Barta bounds for the even (0,1) level of charges 1 and 1 in a plane at R = 8

An electron in ℝ² has H = −½Δ − 1/r_A − 1/r_B in atomic units, with A and B fixed 8 apart. With ξ = (r_A+r_B)/8 and η = (r_B−r_A)/8, the even (0,1) state is f(ξ)g(η), where f has no node and g has one node. We enclose its energy E without any integral.

Bounds are rounded outwards (lower ones down, upper ones up). Gaps come from the printed bounds.

For E = −(1/32)p², 2r_Ar_B(H−E) acts on fg as the sum of
X = −(ξ²−1)∂² − ξ∂ + p²(ξ²−1) − 16ξ and Y = −(1−η²)∂² + η∂ + p²(1−η²).
X's lowest eigenvalue α and Y's second β grow with p and cancel at this level, so α + β ≥ 0 at some p proves E ≥ −(1/32)p². Barta's inequality, applied between the nodes, keeps them within the ranges of Xf/f and Yg/g for trial functions with the right numbers of nodes. These ratios have poles unless Xf and Yg vanish at the nodes.

From below, take p = 8.26, t = (ξ−1)/(ξ+1) in [0,1), and f = (ξ+1)^(0.47) e^(−8.26ξ). Then Xf/f has the term (16.52×0.97 − 16)ξ ≥ 0.0244, and the rest is −7.9994 + 0.0141t, which runs from −7.9994 at t = 0 to −7.9853 at 1. Adding the ξ term's 0.0244, α ≥ −7.975.
Put g = ηexp(∫v dη) with v = 12.17η − 7.5η³ + 2.33η⁵. Then Yg/g = 68.2276 − 68.2276η² − (1−η²)(12.17 + 125.6089η² − 170.9η⁴ + 112.9622η⁶ − 34.95η⁸ + 5.4289η¹⁰) + η(12.17η − 7.5η³ + 2.33η⁵) − (23.34 − 39.34η² + 19.66η⁴ − 4.66η⁶), the last bracket coming from differentiating the factor η. That is
32.7176 − 130.1565η² + 269.3489η⁴ − 276.8722η⁶ + 147.9122η⁸ − 40.3789η¹⁰ + 5.4289η¹²,
whose turning and end values are 32.7176 at η = 0, 7.9864 at ±0.85, 7.9975 at ±0.93, 7.9947 at ±0.97 and 8.0000 at ±1. So β ≥ 7.986, α + β ≥ 0.011, and E ≥ −(1/32)(8.26)² ≥ −2.1322. Here and below, coefficients are shown rounded, but each step and value uses the exact ones.

From above, take p = 8.15, and f = (ξ+1)^(0.48) e^(−8.15ξ). Then Xf/f has the term (16.3×0.98 − 16)ξ ≤ −0.026, and the rest is −8.064 + 0.01t, which runs from −8.064 at t = 0 to −8.054 at 1. Adding the ξ term's −0.026, α ≤ −8.08.
Put g = ηexp(∫v dη) with v = 19.8η − 23η³ + 10.2η⁵. Then Yg/g = 66.423 − 66.423η² − (1−η²)(19.8 + 323.04η² − 859.8η⁴ + 932.92η⁶ − 469.2η⁸ + 104.04η¹⁰) + η(19.8η − 23η³ + 10.2η⁵) − (38.6 − 85.6η² + 66.4η⁴ − 20.4η⁶)
= 8.023 − 264.263η² + 1093.44η⁴ − 1762.12η⁶ + 1402.12η⁸ − 573.24η¹⁰ + 104.04η¹²,
whose turning and end values are 8.023 at η = 0, −13.126 at ±0.44, 8.053 at ±0.93, 7.953 at ±0.98 and 8.000 at ±1. So β ≤ 8.06, α + β ≤ −0.02, and E ≤ −(1/32)(8.15)² ≤ −2.075.

At p = 8.26, β's floor 7.986 becomes −4.17 without the coefficient 12.17, −21.49 without the coefficient −7.5 and 5.67 without the coefficient 2.33. Without (ξ+1)^(0.47), Xf/f would fall like −7.74ξ and give no bound.

Tuning p and the polynomials in the two exponents, of the listed degrees in t and η, gives these bounds on E. It starts from a fit to the finite-difference results below. The slack is how far the floors lie under α and β at the true p.
degrees | lower | upper | gap/(−E) | slack under α, β | time
0, 0 | −7.06 | −0.38 | 314% | 0.0002, 7 | 4 ms
0, 2 | −2.22 | −1.16 | 50% | 0.0002, 0.3 | 40 ms
1, 4 | −2.14 | −1.91 | 11% | <10⁻⁶, 0.04 | 60 ms
1, 6 | −2.128 | −2.092 | 1.7% | <10⁻⁶, 0.008 | 0.1 s
2, 8 | −2.1261 | −2.1191 | 0.33% | <10⁻⁶, 0.002 | 0.1 s
3, 12 | −2.12529 | −2.12481 | 0.023% | <10⁻⁶, 0.001 | 0.2 s
4, 16 | −2.125236 | −2.125147 | 0.0042% | <10⁻⁶, 0.0005 | 0.3 s

Finite differences, uncertified, give E ≈ −2.12520 and α = −β ≈ −7.988.